A one-dimensional cluster A₃BC with contact forces

The real line holds three bosons A of mass 3, one particle B of mass 1 and a fixed centre C. H = Σpᵢ²/2mᵢ + Σgᵢⱼδ(xᵢ − xⱼ) over ten pairs (ħ = 1), where g(AA) = 0, g(AB) = −1, g(AC) = −4 and g(BC) = 0. Is A₃BC stable, and where is the bottom E of its spectrum?

Decimal bounds, including those on the margin of stability, are rounded outwards (lower ones down, upper ones up). Percentages come from the printed bounds.

A pair of reduced mass μ has the cusp exp(−κ|x|), with κ = −μg: κ(AA) = 0 × 3/2 = 0, κ(AB) = 1 × 3/4 = 3/4, κ(AC) = 4 × 3 = 12 and κ(BC) = 0 × 1 = 0. So AB is bound at −½ × 3/4 × 1 = −3/8 and AC is bound at −½ × 12 × 4 = −24.

Share each particle's kinetic energy equally among its attractive pairs (two for A, three for B), which then have reduced masses μ(AB) = 2 and μ(AC) = 6. That gives E ≥ −Σμg²/2 = −147.

Barta: E is at least the least Hψ/ψ of any positive ψ. The product ψ of the ten cusps cancels every δ, and decays in each gap at the rate a = Σκ of the pairs spanning it. With vᵢ = −∂ᵢ ln ψ/mᵢ, the ten orderings up to reflection have
ordering | a | v | Hψ/ψ = −Σ½mv² | probability
AAABC | 51/4, 51/2, 153/4, 36 | −17/4, −17/4, −17/4, 9/4, 0 | −1341/16 | 0.0066
AAACB | 51/4, 51/2, 153/4, 9/4 | −17/4, −17/4, −17/4, 0, 9/4 | −1341/16 | 0.1062
AABAC | 51/4, 51/2, 99/4, 36 | −17/4, −17/4, 3/4, −15/4, 0 | −1209/16 | 0.0103
AABCA | 51/4, 51/2, 99/4, 51/4 | −17/4, −17/4, 3/4, 0, 17/4 | −1305/16 | 0.0290
AACAB | 51/4, 51/2, 27/2, 9/4 | −17/4, −17/4, 0, 15/4, 9/4 | −1245/16 | 0.3009
AACBA | 51/4, 51/2, 27/2, 51/4 | −17/4, −17/4, 0, 3/4, 17/4 | −1305/16 | 0.0531
ABAAC | 51/4, 27/2, 99/4, 36 | −17/4, −3/4, −15/4, −15/4, 0 | −1113/16 | 0.0194
ABACA | 51/4, 27/2, 99/4, 51/4 | −17/4, −3/4, −15/4, 0, 17/4 | −1209/16 | 0.0547
ACAAB | 51/4, 99/4, 27/2, 9/4 | −17/4, 0, 15/4, 15/4, 9/4 | −1149/16 | 0.3100
BAAAC | 9/4, 27/2, 99/4, 36 | −9/4, −15/4, −15/4, −15/4, 0 | −1053/16 | 0.1098
The least value, in AAABC and AAACB, proves E ≥ −1341/16 = −83.8125. The probabilities go as 1/Πa, and averaging with their unrounded values gives E ≤ −198225/2632 ≤ −75.3134.

The v need not be a gradient. Squaring ∂ᵢ + mᵢvᵢ proves E ≥ −max Σ½mv² whenever the separation speeds of two neighbours, before and after their exchange, add up to at least −2g: 0 for AA, 2 for AB, 8 for AC and 0 for BC. The centre C keeps v = 0. The optimum rounds to this, with v reversed and negated in mirror images.
ordering | v | Σ½mv²
AAABC | −4.04, −4.04, −4.04, 2.2, 0 | 75.8672
AAACB | −4.03, −4.03, −4.03, 0, 2.2 | 75.50405
AABAC | −4.17, −4.17, 0.31, −3.93, 0 | 75.3821
AABCA | −4.11, −4.11, 0.69, 0, 4.07 | 75.7617
AACAB | −4.03, −4.03, 0, 3.97, 2.57 | 75.6665
AACBA | −4.1, −4.1, 0, 0.69, 4.09 | 75.7602
ABAAC | −4.38, −1.43, −3.91, −3.91, 0 | 75.66335
ABACA | −4.24, −1.1, −3.9, 0, 4.09 | 75.47855
ACAAB | −4.03, 0, 3.97, 3.97, 2.83 | 75.6485
BAAAC | −3.02, −3.97, −3.97, −3.97, 0 | 75.48425
In AACAB, for instance, AA has 2 × 0 = 0, AC has 4.03 + 3.97 = 8 with ACAAB, CA has 3.97 + 4.03 = 8 with AAACB and AB has −1.4 + 3.4 = 2 with AACBA. Hence E ≥ −75.8672.

For an upper bound, let the rate in a gap depend freely on the two groups that it separates: a = 12.5 for A–A₂BC, 2.5 for B–A₃C, 37 for C–A₃B, 25 for A₂–ABC, 13.9 for AB–A₂C, 25.4 for AC–A₂B and 37.4 for BC–A₃.
ordering | probability | v | Σ½mv² | contacts Σga
AAABC | 0.0076 | −25/6, −25/6, −62/15, 0.4, 0 | 77.79 | −37.4
AAACB | 0.1118 | −25/6, −25/6, −62/15, 0, 2.5 | 80.84 | −149.6
AABAC | 0.0111 | −25/6, −25/6, −0.4, −58/15, 0 | 74.59 | −25 − 25.4 − 148 = −198.4
AABCA | 0.0329 | −25/6, −25/6, −0.4, 0, 25/6 | 78.21 | −25 − 50 = −75
AACAB | 0.3009 | −25/6, −25/6, 0, 3.8, 2.5 | 76.87 | −100 − 55.6 − 2.5 = −158.1
AACBA | 0.0602 | −25/6, −25/6, 0, 1.4, 25/6 | 79.11 | −100 − 12.5 = −112.5
ABAAC | 0.0200 | −25/6, −1.4, −23/6, −58/15, 0 | 71.49 | −12.5 − 13.9 − 148 = −174.4
ABACA | 0.0592 | −25/6, −1.4, −23/6, 0, 25/6 | 75.11 | −12.5 − 13.9 − 101.6 − 50 = −178
ACAAB | 0.2962 | −25/6, 0, 23/6, 3.8, 2.5 | 72.87 | −50 − 101.6 − 2.5 = −154.1
BAAAC | 0.1001 | −2.5, −3.8, −23/6, −58/15, 0 | 69.25 | −2.5 − 148 = −150.5
The unrounded entries give E ≤ −75.4510, and sums of 3, 8 and 24 such functions, with identical particles told apart and then symmetrized, give −75.4776, −75.5247 and −75.5407 (3.1 s).

Against E ≤ −75.5407, relative gaps are 95% for shared kinetic energy, 11% for Barta and 0.11% for the unrounded v, whose bound is −75.6215 (30 ms). Uncertified, the optimum's multipliers (and the trial state) give probability 0.308 (0.307) to AACAB, 0.280 (0.289) to ACAAB and 0.123 (0.118) to AAACB, the trial state's three likeliest orderings, while ⟨δ⟩ is 6.05 (6.04) for AA, 2.19 (2.11) for AB, 12.06 (12.05) for AC and 2.22 (2.19) for BC.

The same bound on the fragments gives thresholds of −72 for B + A₃C, at least −49.7704 for A + A₂BC, −387/8 for AB + A₂C, at least −24.9029 for AC + A₂B, at least −24.4967 for A₂ + ABC, at least −1.5198 for C + A₃B and 0 for BC + A₃. So A₃BC is stable, by at least 3.5407 and at most 3.6215, against B + A₃C.